Free energy of a mixed-spin Heisenberg cluster on a wheel of 7 spokes

Quantum spins a of size 5/2 and b, c, d, e, f, g, h of size 1/2 have H = ΣJ S·S′ = a·b + a·c + a·d + a·e + a·f + a·g + a·h + 2 (b·c + b·h + c·d + d·e + e·f + f·g + g·h). With ħ and Boltzmann's constant 1, bound F = −T ln Z at T = 4.

Bounds are rounded outwards (lower ones down, upper ones up), and the gaps between them come from the printed numbers.

There are 6 × 2⁷ = 768 states. With X = S(S + 1) = 35/4 and 3/4, the means mₙ of Hⁿ over them are m₁ = 0, m₂ = ΣJ²XX′/3 = (7×(3/4)×(35/4) + 7×4×(3/4)²)/3 = 329/16 and, with seven triangles, abc, abh, acd, ade, aef, afg and agh, m₃ = (2/3)ΣΠ(JX) − ΣJ³XX′/6 = (2/3)(7×315/32) − (1239/16)/6 = 1057/32. Exact integer traces give the next ones as 291473/256, 1337035/256, 405684377/4096, 6213192727/8192.

Adding angular momenta, a·(b + c + d + e + f + g + h) ≥ −45/4, 2 c·(b + d) ≥ −2, 2 h·(b + g) ≥ −2, 2 e·(d + f) ≥ −2 and 2 f·g ≥ −3/2, so H ≥ −75/4. Parallel spins give the ceiling 49/4.

Z/768 is the mean over the spectrum of φ(x) = exp(−(1/4)x), whose derivatives alternate in sign. A Gauss, Radau or Lobatto rule replaces the spectrum by a few weighted nodes with the same first K moments. It fixes none, one or both of those two ends as nodes, and the others are the roots of an orthogonal polynomial. By Hermite's remainder it overestimates Z if it has a node at −75/4, and otherwise underestimates it.
K = 2: Radau gives (329/5954) φ(−75/4) + 0.9447 φ(329/300) ≈ 6.000 + 0.718, so F ≥ −34.195.
   Radau gives (343/390) φ(−47/28) + (47/390) φ(49/4) ≈ 1.3381 + 0.0056, so F ≤ −27.756.
K = 3: Lobatto gives 0.019403 φ(−75/4) + 0.8928 φ(−381/478) + 0.08779 φ(49/4) ≈ 2.1068 + 1.0897 + 0.0041, so F ≥ −31.229.
   Gauss, from the roots of 752x² − 1208x − 15463, gives 0.5872 φ(−3.802) + 0.4128 φ(5.408) ≈ 1.519 + 0.107, so F ≤ −28.519.
K = 4: Radau, from the roots of x² − 3.280x − 18.73, gives 0.0046537 φ(−75/4) + 0.66460 φ(−2.988) + 0.33075 φ(6.268) ≈ 0.505 + 1.403 + 0.069, so F ≥ −29.302.
   Radau, from the roots of 5552x² + 11040x − 80661, gives 0.4184 φ(−4.933) + 0.5439 φ(2.945) + 0.03774 φ(49/4) ≈ 1.4361 + 0.2605 + 0.0018, so F ≤ −28.693.
K = 5: Lobatto, from the roots of x² + 0.72625x − 15.534, gives 0.0013637 φ(−75/4) + 0.4853 φ(−4.321) + 0.48139 φ(3.595) + 0.031992 φ(49/4) ≈ 0.1481 + 1.4294 + 0.1960 + 0.0015, so F ≥ −28.871.
   Gauss, from the roots of x³ − 4.0964x² − 48.791x + 51.200, gives 0.29314 φ(−5.8127) + 0.5801 φ(0.9873) + 0.1268 φ(8.922) ≈ 1.2537 + 0.4532 + 0.0136, so F ≤ −28.745.
K = 6: Radau, from the roots of x³ − 5.9310258x² − 42.773495x + 85.558684, gives 0.00043223 φ(−75/4) + 0.3548243 φ(−5.268933) + 0.545188 φ(1.71135) + 0.099555 φ(9.4886) ≈ 0.04693 + 1.32459 + 0.35542 + 0.00929, so F ≥ −28.783.
   Radau, from the roots of x³ + 1.7264x² − 37.212x − 33.394, gives 0.19307 φ(−6.599) + 0.52918 φ(−0.8798) + 0.25590 φ(5.752) + 0.021849 φ(49/4) ≈ 1.005 + 0.659 + 0.061 + 0.001, so F ≤ −28.758.

Twenty traces took 0.3 s. Gaps are relative to −T ln 768 − F, which is 2.19 at the last row's midpoint.
K | F ≥ | F ≤ | gap
6 | −28.783 | −28.758 | 1.1%
7 | −28.7635 | −28.7605 | 0.14%
8 | −28.76157 | −28.76105 | 0.024%
9 | −28.761137 | −28.761093 | 0.0020%
10 | −28.7611086 | −28.7611020 | 0.00030%
11 | −28.76110311 | −28.76110261 | 2.3×10⁻⁵%
For the lower bound at K = 6, the bond-by-bond floor −91/4 gives −28.794, and the floor −9.06 from a certified diagonalization gives −28.766.

The susceptibility has χT = tr M²e^(−H/T)/Z, with M = ΣSᶻ. The same rules bound that trace, on the spectrum weighted by M², and it is divided by the opposite bound on Z. The mean of M² over all states is ΣX/3 = 14/3, that of M²H is (2/9)ΣJXX′ = 287/24, and higher powers of H give 1519/12, 333767/384, 3665669/384, 562109527/6144. With K = 12:
T | F ≥ | F ≤ | χT ≥ | χT ≤
16 | −106.921 | −106.920 | 3.979 | 3.980
8 | −54.342 | −54.341 | 3.408 | 3.409
4 | −28.762 | −28.761 | 2.566 | 2.567
2 | −16.946 | −16.944 | 1.650 | 1.651
1 | −12.12 | −11.97 | 0.85 | 1.26